Entropy of a five-state model with exclusions on the square lattice

Each site of the infinite square lattice is in one of the states a, b, c, d, e. Nearest neighbours may not form the pairs ae, bd, cd, ce, de or ee, in either order. All allowed configurations have weight 1. Bound κ = lim Z^(1/N), where Z sums these weights on a rectangle of N sites with free boundaries. The entropy per site is ln κ.

Bounds are rounded outwards (lower ones down, upper ones up), and the gaps between them come from the printed numbers.

Let λₙ and μₙ be the growth factors of Z per row on an open strip and on a cylinder, with rows of n sites. Building Z column by column instead uses a matrix S that is symmetric, because the weights are mirror symmetric. Rayleigh's principle for S, with half of a strip as trial vector, gives κ^(n−m) ≥ λₙ/λₘ for odd m < n, and tr Sⁿ gives κⁿ ≤ μₙ for even n (Calkin–Wilf).

Each growth factor is the top eigenvalue of a transfer matrix T. Rows equivalent under spatial symmetry form one class. Entry (i, j) sums the weights of all rows of class j that can follow one of class i. Rows that are forbidden, or that nothing can follow, are left out.

Strip of 1, on a, b, c, d, e: T = [1 1 1 1 0; 1 1 1 0 1; 1 1 1 0 0; 1 0 0 1 0; 0 1 0 0 0] maps (54, 52, 47, 24, 16) to (177, 169, 153, 78, 52), so 169/52 ≤ λ₁ ≤ 177/54. Numerically, λ₁ ≈ 3.2608.
Strip of 2, on aa, ab, ac, ad, bb, bc, be, cc, dd: T = [1 2 2 2 1 2 0 1 1; 1 2 2 1 1 2 1 1 0; 1 2 2 1 1 2 0 1 0; 1 1 1 2 0 0 0 0 1; 1 2 2 0 1 2 2 1 0; 1 2 2 0 1 2 1 1 0; 0 1 0 0 1 1 1 0 0; 1 2 2 0 1 2 0 1 0; 1 0 0 2 0 0 0 0 1] maps (51, 49, 48, 21, 49, 47, 17, 45, 11) to (486, 471, 454, 201, 467, 450, 162, 433, 104), so 104/11 ≤ λ₂ ≤ 433/45. Numerically, λ₂ ≈ 9.5515. Closing it changes nothing, so μ₂ = λ₂.
Cylinder of 3, on aaa, aab, aac, aad, abb, abc, acc, add, bbb, bbc, bbe, bcc, ccc, ddd: T = [1 3 3 3 3 6 3 3 1 3 0 3 1 1; 1 3 3 2 3 6 3 1 1 3 1 3 1 0; 1 3 3 2 3 6 3 1 1 3 0 3 1 0; 1 2 2 3 1 2 1 3 0 0 0 0 0 1; 1 3 3 1 3 6 3 0 1 3 2 3 1 0; 1 3 3 1 3 6 3 0 1 3 1 3 1 0; 1 3 3 1 3 6 3 0 1 3 0 3 1 0; 1 1 1 3 0 0 0 3 0 0 0 0 0 1; 1 3 3 0 3 6 3 0 1 3 3 3 1 0; 1 3 3 0 3 6 3 0 1 3 2 3 1 0; 0 1 0 0 2 2 0 0 1 2 2 1 0 0; 1 3 3 0 3 6 3 0 1 3 1 3 1 0; 1 3 3 0 3 6 3 0 1 3 0 3 1 0; 1 0 0 3 0 0 0 3 0 0 0 0 0 1] maps (30, 29, 29, 11, 29, 29, 29, 5, 29, 29, 10, 28, 28, 3) to (831, 817, 807, 313, 811, 801, 791, 139, 810, 800, 280, 790, 780, 81), so 81/3 ≤ μ₃ ≤ 313/11. Numerically, μ₃ ≈ 27.803.

Each eigenvalue lies between a Rayleigh quotient and the largest ratio (Tv)ᵢ/vᵢ of a positive vector (Collatz–Wielandt), and what follows uses those enclosures unrounded, or the exact values. The table takes the best m, and gives the least gap so far in ln κ over the entropy, Δ ≈ 1.11 per site. The time at n = 5 includes finding μ₅.
n | m | κ ≥ | κ ≤ | gap/Δ | time
2 | 1 | 2.9292 | 3.0906 | 4.8% | <0.01 s
3 | 1 | 2.9730 | – | 3.5% | <0.01 s
4 | 3 | 3.0257 | 3.0280 | 0.068% | <0.01 s
5 | 3 | 3.0264 | – | 0.048% | 0.04 s
6 | 5 | 3.027313 | 3.027369 | 0.0017% | 0.3 s
7 | 5 | 3.027331 | – | 0.0011% | 0.4 s
8 | 7 | 3.0273569 | 3.0273588 | 5.7×10⁻⁵% | 13 s

Altogether 1.10768992 ≤ ln κ ≤ 1.10769056. With activities exp(∓0.002) for state a, μ₈ gives κ ≤ 3.0253158 and κ ≤ 3.0294064. By convexity, with κ ≥ 3.0273569, its share ρ of the sites obeys 0.3372 ≤ ρ ≤ 0.3384.